Random springs in a harmonic fcc lattice: the zero-point energy

Atoms of mass 1 (A) and 2 (B) on an infinite fcc lattice with alternating (001) layers of A and B atoms move in three dimensions. A spring along the unit vector d costs ½K(d·(x_i − x_j))², with K = 1 to first neighbours (6 springs per atom). Independently, with probability 1/2, each spring has its stiffness multiplied by 1/4.
Bound the quantum ground-state energy per atom, e, with ħ = 1.

Bounds and ranges, including those in percent, are rounded outwards (lower ends down, upper ends up). Gaps and other percentages come from the printed bounds.

Let ξ = 1 or 1/4 be the factor on a spring's stiffness, so that ξ_k = ⟨ξᵏ⟩ = 5/8, 17/32, 65/128, 257/512. With D the force-constant matrix in mass-weighted coordinates, e = ½ tr √D per atom. This is 2.4702 to 2.4710 if every ξ = 1, and 1.2351 to 1.2355 if every ξ = 1/4. It is jointly concave in the ξ's and, as a trace norm, jointly convex in their square roots. By Jensen's inequality, the uniform crystal with ξ = 5/8 gives e ≤ 1.954, and that with ξ = 9/16 = ⟨√ξ⟩² gives e ≥ 1.852. The latter is also the energy of two pure domains, up to rounding.

At most μ₀ = 3 modes per atom can have ω > 0. The moments μ_k = tr Dᵏ per atom are sums over closed walks on the springs. Staying on one has the weight K(1/m_i + 1/m_j), and stepping to another at the same atom ±K/m times the cosine of their angle. Using one spring j times brings a factor ξ_j:
μ₁ = 9ξ₁ = 45/8
μ₂ = 14ξ₂ + (45/2)ξ₁² = 2077/128
μ₃ = (45/2)ξ₃ + 108ξ₁ξ₂ + (171/4)ξ₁³ = 118215/2048
μ₄ = (149/4)ξ₄ + 237ξ₁ξ₃ + (2009/16)ξ₂² + (3583/8)ξ₁²ξ₂ + (719/16)ξ₁⁴ ≈ 229.1543

Now 2e sums ω over the modes, and μ_k sums ω²ᵏ. By Hölder's inequality, e ≤ ½√(μ₀μ₁) ≤ 2.0540 and e ≥ ½√(μ₁³/μ₂) ≥ 1.6559. Polynomials that are nonnegative for ω ≥ 0 and have no odd power beyond ω, summed over the modes, do better:
(ω − 1)²(ω − 2)²(ω² + 6ω + 11) = ω⁶ − 12ω⁴ + 75ω² − 108ω + 44 ≥ 0, so 216e ≤ 44μ₀ + 75μ₁ − 12μ₂ + μ₃, or e ≤ 1.9300.
ω(ω − 1.5)²(ω − 2)²(244ω³ + 1708ω² + 4309ω + 4116) = 244ω⁸ − 3194ω⁶ + 16155.25ω⁴ − 47655ω² + 37044ω ≥ 0, so 74088e ≥ 47655μ₁ − 16155.25μ₂ + 3194μ₃ − 244μ₄, or e ≥ 1.8136.

Such polynomials with n double roots need the moments up to μ_2n, and the best roots are Gauss nodes. The moments are exact, from an expansion in the fluctuations of ξ with the listed number of terms.
n | μ_2n/μ_(2n−1) | terms | e ≥ | e ≤ | gap/upper bound | seconds from n − 1 to n
2 | 3.97 | 7134 | 1.833 | 1.930 | 5.0% | 0.02
3 | 4.44 | 154098 | 1.879 | 1.914 | 1.8% | 0.4
4 | 4.71 | 3209138 | 1.8955 | 1.9101 | 0.76% | 15
In all, 1.8955 ≤ e ≤ 1.9101.

The random mixture lies 2.2% to 3.2% above two pure domains. At other probabilities, with n = 3 or the domains for the lower bound:
probability | μ₁ | μ₂ | e ≥ | e ≤ | excess over domains
0.1 | 8.325 | 31.939 | 2.3486 | 2.3708 | 0.04% to 1.03%
0.25 | 7.3125 | 25.572 | 2.1805 | 2.2074 | 0.8% to 2.2%
0.75 | 3.9375 | 8.4629 | 1.555 | 1.592 | 0.6% to 3.2%
0.9 | 2.925 | 4.5640625 | 1.3586 (domains) | 1.3843 | at most 1.9%